The ground-state spin of Fe₁₀ as a supertetrahedron

All 10 sites are Fe³⁺ (s = 5/2). H = Σ J Sᵢ·Sⱼ over 24 bonds (model values, cm⁻¹):
J = 50 on 5–6, 5–7, 5–8, 5–9, 6–7, 6–8, 6–10, 7–9, 7–10, 8–9, 8–10, 9–10
J = 20 on 1–5, 1–6, 1–7, 2–5, 2–8, 2–9, 3–6, 3–8, 3–10, 4–7, 4–9, 4–10
Without diagonalizing, which total spin from 0 to 25 has the least energy E(S)? M is the total Sᶻ.

Bounds are rounded outwards (lower ones down, upper ones up). Differences and the percentage come from the printed bounds.

Lieb–Mattis fails on the loop 1–5–6–1, with its 3 antiferromagnetic bonds. A best collinear state turns 3, 4, 5, 7, 8 down and frustrates 1–6, 2–9, 3–8, 4–7, 5–7, 5–8, 6–10, 9–10, for an energy −5250 + 2×1750 = −1750 and |M| = 0. Others tie with it at |M| = 5.

S(A) sums the spins on the sites A, and a ⊗ b → c gives the sizes of two spins and of their sum. In a coupled state Sᵢ acts as gᵢS(A) (projection theorem), with g = 1 at first. Joining A to B adds the energy K times the product S(A)·S(B), where K = Σ J gᵢgⱼ over the bonds between them:
  Align S(1,2,3,4) to 10: g = 1/4.
  Align S(5,10) to 5: g = 1/2.
  Align S(6,9) to 5: g = 1/2.
  Align S(7,8) to 5: g = 1/2.
  S(5,10) with S(7,8), 5 ⊗ 5 → 3: product (12 − 30 − 30)/2 = −24, K = 4×50×(1/2)×(1/2) = 50, energy −1200; g scales by 1/2 and 1/2.
  S(5,7,8,10) with S(6,9), 3 ⊗ 5 → 2: product (6 − 12 − 30)/2 = −18, K = 8×50×(1/4)×(1/2) = 50, energy −900; g scales by (12 − 18)/6 = −1 and 2.
  S(1,2,3,4) with S(5…10), 10 ⊗ 2 → 8: product (72 − 110 − 6)/2 = −22, K = 8×20×(−1/4)×(1/4) + 4×20×(1/4) = 10, energy −220.
So min E ≤ −1200 − 900 − 220 = −2320, with S = 8. A matrix-product state certifies E(0) ≤ −2346.2. Any sector with a lower bound above that is out.

Split H − 250M into solvable pieces, whose minima add up to a lower bound. M′ is a piece's own M:
  15 S(5,6,7)² − 45M′ is least at spin 1/2: 15×0.75 − 45×(1/2) = −11.25; likewise S(5,8,9)², S(6,8,10)² and S(7,9,10)²
  10 S(1,5,6,7)² − 80M′ is least at spin 3: 10×12 − 80×3 = −120; likewise S(2,5,8,9)², S(3,6,8,10)² and S(4,7,9,10)²
Bonds in several pieces get their full J: 30 + 20 = 50 on 5–6 (and bonds equivalent by symmetry). The pieces' fields total 80 on 1, 2, 3, 4; 2×80 + 2×45 = 250 on 5…10. The field missing on single spins costs at most 4×170×(5/2) = 1700. Subtract the squares' s(s+1) terms, 2975. The sum is −4×11.25 − 4×120 − 1700 − 2975 = −5200, so at M = S, E(S) ≥ −5200 + 250S. That reaches −2346.2 at S ≈ 11.42, and excludes S ≥ 12.

A moment bound minimizes ⟨H⟩ requiring only ⟨O†O⟩ ≥ 0 for spin polynomials O of a given degree (at degree 3, scalars and vectors on connected sites), and that S² acts as S(S+1) in the moments used. Optimality adds two facts about a sector's lowest state: ⟨[H, Sᵢ·Sⱼ×Sₖ]⟩ = 0, and ⟨[O, [H, O]]⟩ ≥ 0 for O = Σ c Sᵢ·Sⱼ. Certified bounds on E(S) (costs are for S = 0), with a dash where one wasn't run:
S | multiplets | degree 1 (5 moments, <0.1 s) ≥ | degree 2 (69, <0.1 s) ≥ | + optimality (69, 0.1 s) ≥ | + degree 3 (543, 1 s) ≥ | trial ≤
0 | 70,146 | −2765.1 | −2389.4 | −2383.4 | −2360.7 | −2346.2
1 | 204,050 | −2765.1 | −2389.4 | −2384.2 | −2362.2 | −2345.5
2 | 319,725 | −2765.1 | −2389.3 | −2385.0 | −2363.4 | −2343.1
3 | 407,925 | −2765.1 | −2388.3 | −2384.8 | −2364.1 | −2340.7
4 | 463,155 | −2765.1 | −2386.2 | −2382.9 | −2364.0 | −2340.6
5 | 484,155 | −2765.1 | −2382.7 | −2379.6 | −2363.0 | −2336.0
6 | 473,670 | −2765.1 | −2378.0 | −2375.2 | −2361.1 | −2335.0
7 | 437,590 | −2765.1 | −2372.0 | −2369.8 | – | −2341.7
8 | 383,670 | −2765.1 | −2364.9 | −2362.9 | – | −2344.5
9 | 320,166 | −2765.0 | −2341.4 | – | – | –
10 | 254,639 | −2738.9 | −2270.8 | – | – | –
11 | 193,095 | −2662.7 | −2117.8 | – | – | –
The spins not listed are already excluded.

Degree 1 removes none; degree 2 removes S = 9, 10 and 11; optimality removes none; degree 3 removes none. E(0) is enclosed to 14.5 cm⁻¹ (0.62% of 2346.2). The bounds don't decide among S = 0 to 8. The trial energy for S = 1 is 0.7 cm⁻¹ above that for 0, and E(1) is enclosed to 16.7.

Uncertified, symmetrized ⟨Sᵢ·Sⱼ⟩ at S = 0 in the last relaxation (trial state in brackets), for one bond of each symmetry class: −1.07 (−1.00) on 1–5, −3.51 (−3.51) on 5–6.